Thermal correlation of the spin-½ XY ferromagnet on the diamond chain with cross bonds at T = 4

The infinite diamond chain with cross bonds has sites A, B and C in each cell (x). The bonds are A–B, A–B(−1), A–C, A–C(−1), B–C and their translates, where a bare letter means cell 0. Each site has Pauli matrices X, Y, Z, and H is the sum of −XᵢXⱼ − YᵢYⱼ over bonds. Bound ⟨X₁X₂⟩, where spin 1 is on A and spin 2 is on B, in any equilibrium state at temperature T = 4 that has all of H's symmetries.

Bounds are rounded outwards (lower ones down, upper ones up), unless marked "about". Gaps come from the printed numbers.

In equilibrium no local operator a can lower the free energy, which gives the energy–entropy balance ⟨a†[H,a]⟩/T ≥ ⟨a†a⟩ ln(⟨a†a⟩/⟨aa†⟩). The right side is convex, and so at least its tangent (1 + t)⟨a†a⟩ − c⟨aa†⟩ whenever c ≥ eᵗ.

Number the nearby sites 3 = B(−1), 4 = C, 5 = C(−1), 6 = A(1). Then [H, X₁] = 2iZ₁Y₂ + 2iZ₁Y₃ + 2iZ₁Y₄ + 2iZ₁Y₅ and [H, Z₁] = 2iY₁X₂ − 2iX₁Y₂ + 2iY₁X₃ − 2iX₁Y₃ + 2iY₁X₄ − 2iX₁Y₄ + 2iY₁X₅ − 2iX₁Y₅, and so on. Symmetry, with complex conjugation, reduces the averages needed below to m₁ = ⟨X₁X₂⟩, m₂ = ⟨Z₁Z₂⟩, m₃ = ⟨X₂X₄⟩, m₄ = ⟨X₁X₆⟩, m₅ = ⟨X₂X₃⟩, m₆ = ⟨X₂X₅⟩ and m₇ = ⟨Z₂Z₄⟩. Each inequality is scaled to whole numbers.

For a lower bound:
a = Z₁ has ⟨a†a⟩ = 1, ⟨aa†⟩ = 1 and ⟨a†[H,a]⟩ = 16m₁, and with t = 0, c = 1 gives m₁ ≥ 0.
So m₁ ≥ 0.

For an upper bound:
a = X₂ + X₁ + iY₁Z₂ + iZ₁Y₂ has ⟨a†a⟩ = 4 + 8m₁ − 4m₂, ⟨aa†⟩ = 4 + 4m₂ and ⟨a†[H,a]⟩ = 8 + 56m₁ − 8m₂ + 16m₃ + 8m₄ + 8m₅ + 8m₆, and with t = 3/2, c = 9/2 gives 5 − 3m₁ + 13m₂ + 2m₃ + m₄ + m₅ + m₆ ≥ 0.
a = Z₂ + iX₁Y₂ − iY₁X₂ − Z₁ has ⟨a†a⟩ = 4 + 8m₁ − 4m₂, ⟨aa†⟩ = 4 − 8m₁ − 4m₂ and ⟨a†[H,a]⟩ = 16 + 72m₁ − 16m₂ + 16m₃ + 8m₄ + 8m₅ + 8m₆, and with t = 2, c = 15/2 gives 11 − 33m₁ − 11m₂ + 2m₃ + m₄ + m₅ + m₆ ≥ 0.
The positive operator (1 + Z₂Z₄)(1 + Z₁Z₄) gives 1 + 2m₂ + m₇ ≥ 0.
The positive operator (1 − X₂X₄)(1 − Y₂Y₄) gives 1 − 2m₃ − m₇ ≥ 0.
Added with weights 3, 5, 8, 8, these make 86 − 174m₁ + 8m₄ + 8m₅ + 8m₆ ≥ 0. As no m exceeds 1 in size, m₁ ≤ 55/87, about 0.632.

Imposing this for every a on k connected sites, at 12 equally spaced t up to ±1.375, with stationarity and positive density matrices on k + 1 sites, is a semidefinite program. Gaps are relative to a 14-site cluster's uncertified 0.28.
k | shapes of k sites | unknown averages | m₁ ≥ | m₁ ≤ | gap | time
1 | 2 | 4 | −0.002 | 1.000 | 358% | 0.2 s
2 | 2 | 10 | 0.076 | 0.609 | 190% | 0.3 s
3 | 4 | 52 | 0.144 | 0.474 | 118% | 2 s

At k = 3, the range is [−0.614, 0.610] without the balance inequalities, [0.141, 0.610] with only the negative t, [0.118, 0.474] with only the positive t, and [0.138, 0.532] with four t up to ±1.125. Leaving out stationarity gives [0.144, 0.477]. At other temperatures, with the t spaced to suit, it is [0.057, 0.076] at T = 16, [0.099, 0.186] at T = 8, [0.190, 0.610] at T = 2 and [0.215, 0.610] at T = 1.